Three charges: finding a lower bound with a short, complete proof

Particles 1 and 2 move with masses 1 and 1 and charges −1 and −3, around a fixed particle 3 of charge 4. The distances of 1 and 2 from 3 are a and b, and from each other u. Throughout, ∇² stands for Σ∇ᵢ²/mᵢ and ∇f·∇g for Σ∇ᵢf·∇ᵢg/mᵢ, summed over the moving particles. E is the ground-state energy. In units with ħ = 1, in which the Coulomb energy of unit charges at unit distance is 1,
  H = −∇²/2 + V, with V = −4/a − 12/b + 3/u.
A large variational calculation gives a computed E, which guides the searches but is not used in the proofs. The task is to prove a lower bound without a basis set, and to find an upper bound.

The configurations are |a − b| ≤ u ≤ a + b. The cosines of the triangle's angles at 1, 2 and 3 are c₁ = (a² + u² − b²)/(2au), c₂ = (b² + u² − a²)/(2bu) and c = (a² + b² − u²)/(2ab). The lowest state is unique and has no nodes, so it is a function of a, b and u. With Δ = ∇²,
  |∇a|² = 1, |∇b|² = 1, |∇u|² = 2, ∇a·∇b = 0, ∇a·∇u = c₁, ∇b·∇u = c₂, Δa = 2/a, Δb = 2/b, Δu = 4/u.

The local energy of φ = exp(−S) is
  W = Hφ/φ = V + ΔS/2 − |∇S|²/2.
For any state ψ of this form, integration by parts gives ⟨ψ|H − W|ψ⟩ = ∫|∇ψ − ψ∇φ/φ|²/2 ≥ 0, so E ≥ inf W (Barta's inequality). Here S must be finite inside the region. It may have cusps, but no kink across a surface, which would add a delta function to W. To be checked by hand, the proof must be short, so allow at most 40 terms in the numerator of W minus a constant, as one fraction in a, b and u. Limits are for ε → 0⁺. Proved bounds are rounded outwards.

A beam search adds simple terms to S one at a time, within that limit, with constants sized from the variational calculation. At each step it keeps up to three forms of S, judged by their gap to the computed E and the length of the numerator, and in all it tries about 90. The steps below retrace the winning form, and show in hindsight that all but the last fall short of the final bound. Each new term is compared with others that are picked afterwards, from those that do clearly worse, or from the best few of those that are too long for the search.

Start with S = αa + βb, for which
  W = (α − 4)/a + (β − 12)/b + 3/u − α²/2 − β²/2.
A search over simple configurations finds a few that bound inf W from above.
  At a = 1/ε + ε, b = ε, u = 1/ε (particle 2 at 3, particle 1 far away, in line on the same side of 3), εW tends to C₁ = β − 12, which must not be negative.
  At a = ε, b = 1/ε, u = 1/ε + ε (particle 1 at 3, particle 2 far away, in line on opposite sides of 3), εW tends to C₂ = α − 4, which must not be negative.
  At a = 2/ε, b = 1/ε, u = 1/ε (both far away, in line on the same side of 3), W tends to W₁ = −α²/2 − β²/2.
So inf W ≤ W₁ + 11C₁ + 4C₂ = −α²/2 − β²/2 + 4α + 11β − 148 = −159/2 − (α − 4)²/2 − (β − 11)²/2. Whatever the coefficients, that is at most −79.5.

Some candidates for a term γf, with all the coefficients optimized (computed):
  f | terms in the numerator | best γ | inf W
  ab/(3 + a + b)² | 70 | no gain (meaning under about 1% of what is left to gain)
  b²/(a + u) | 38 | −0.87 | −77.9
  b²/(5 + a + b + u) | 92 | no gain
  ab/(a + b) | 16 | 0.79 | −77.2
Another candidate within the limit, ab/(a + b + u), does better at this step. But the winning form has f = ab/(a + b), for which Δf = 2(a⁴ + b⁴)/(ab(a + b)³), so that S = αa + βb + γab/(a + b).
The optimum has α ≈ 3.21, β ≈ 11.2 and γ ≈ 0.795. To leave room to round the coefficients, aim for E ≥ −78.

Round the coefficients to fractions one at a time, optimizing the rest again. Repeat with larger denominators, and keep the shortest proof found. With S = 13a/4 + 45b/4 + 3ab/(4(a + b)),
  ∂S/∂a = 13/4 + 3b/(4(a + b)) − 3ab/(4(a + b)²) = (13a² + 26ab + 16b²)/(4(a + b)²)
  ∂S/∂b = 45/4 + 3a/(4(a + b)) − 3ab/(4(a + b)²) = 3(16a² + 30ab + 15b²)/(4(a + b)²)
  ∂S/∂u = 0
  ΔS = 13/(2a) + 45/(2b) + 3a/(2b(a + b)) + 3b/(2a(a + b)) − 3a/(a + b)² − 3b/(a + b)² + 3ab/(a + b)³
Multiply W + 78 by D = 32abu(a + b)⁴, which is positive, one part at a time:
  D(V + 78) = 96a⁵b − 384a⁵u + 384a⁴b² − 1664a⁴bu + 576a³b³ − 2816a³b²u + 384a²b⁴ − 2304a²b³u + 96ab⁵ − 896ab⁴u − 128b⁵u + 2496a⁵bu + 9984a⁴b²u + 14976a³b³u + 9984a²b⁴u + 2496ab⁵u
  DΔS/2 = 384a⁵u + 1568a⁴bu + 2576a³b²u + 2064a²b³u + 800ab⁴u + 128b⁵u
  D|∇S|²/2 = abu(13a² + 26ab + 16b²)² + 9abu(16a² + 30ab + 15b²)²
    = 2473a⁵bu + 9316a⁴b²u + 13512a³b³u + 8932a²b⁴u + 2281ab⁵u
  N = D(W + 78) = 96a⁵b + 384a⁴b² − 96a⁴bu + 576a³b³ − 240a³b²u + 384a²b⁴ − 240a²b³u + 96ab⁵ − 96ab⁴u + 23a⁵bu + 668a⁴b²u + 1464a³b³u + 1052a²b⁴u + 215ab⁵u
Take out factors that can't be negative in any configuration:
  N = 48ab(2a³ + 5a²b + 5ab² + 2b³)(a + b − u) + 48a⁴b² + 96a³b³ + 48a²b⁴ + 23a⁵bu + 668a⁴b²u + 1464a³b³u + 1052a²b⁴u + 215ab⁵u
In the final forms, every term is a product of squares and of factors that are nonnegative in the allowed ranges, so W ≥ −78 everywhere, and E ≥ −78.

For an upper bound, try ψ = P exp(−S), with S = αa + βb + γu and P a polynomial. With the parameters optimized (computed), a constant polynomial gives −72.54. Add up to three more terms, one at a time, for as long as each closes at least 5% of the gap to the computed E and leaves the working short.
For the first of them, eight candidates are tried. The best, and a few of those that do clearly worse, would give:
  u²: −72.543
  ab: −72.543
  (a − b)²: −72.545
  b: −72.543
Keep (a − b)².
The other seven are tried for the next term, and are listed in the same way:
  u²: −72.545
  ab: −72.547
  u: −72.547
  bu: −72.549
Keep bu.
The other six are tried for the next term, and are listed in the same way:
  u²: −72.553
  ab: −72.549
  au: −72.551
  b: −72.549
Keep u².

Take S = 5a/3 + 12b − u/4 and P = 31 + 9(a − b)² + 16bu − 4u². By the variational principle E ≤ ⟨WP² + |∇P|²/2⟩/⟨P²⟩, where ⟨X⟩ is the mean of X with weight exp(−2S). Here
  W = V + ΔS/2 − |∇S|²/2 = −7/(3a) + 5/(2u) − 10577/144 + 5c₁/12 + 3c₂
  P² = 961 + 558a² − 1116ab + 558b² + 992bu − 248u² + 81a⁴ − 324a³b + 486a²b² + 288a²bu − 72a²u² − 324ab³ − 576ab²u + 144abu² + 81b⁴ + 288b³u + 184b²u² − 128bu³ + 16u⁴
  |∇P|²/2 = 324a² − 72ab(9 − 4c₁ + 4c₂) − 144au(2 + c₁ − c₂) + 4b²(145 − 72c₁ + 72c₂) + 16bu(2 + 9c₁ + 7c₂) + 64u²(3 − 2c₂)
Put a = q + v, b = q + w and u = v + w. The volume element is proportional to (q + v)(q + w)(v + w), with q from 0 to ∞, v from 0 to ∞ and w from 0 to ∞. Every integrand is then a polynomial times an exponential, and ∫qⁿ exp(−kq) = n!/kⁿ⁺¹.
With the exact means, ⟨P²⟩ ≈ 1548.60 and ⟨WP² + |∇P|²/2⟩ ≈ −112354, which proves E ≤ −72.55.

Together, −78 ≤ E ≤ −72.55, a window of 5.45. The continuum starts at −72, so the state is bound.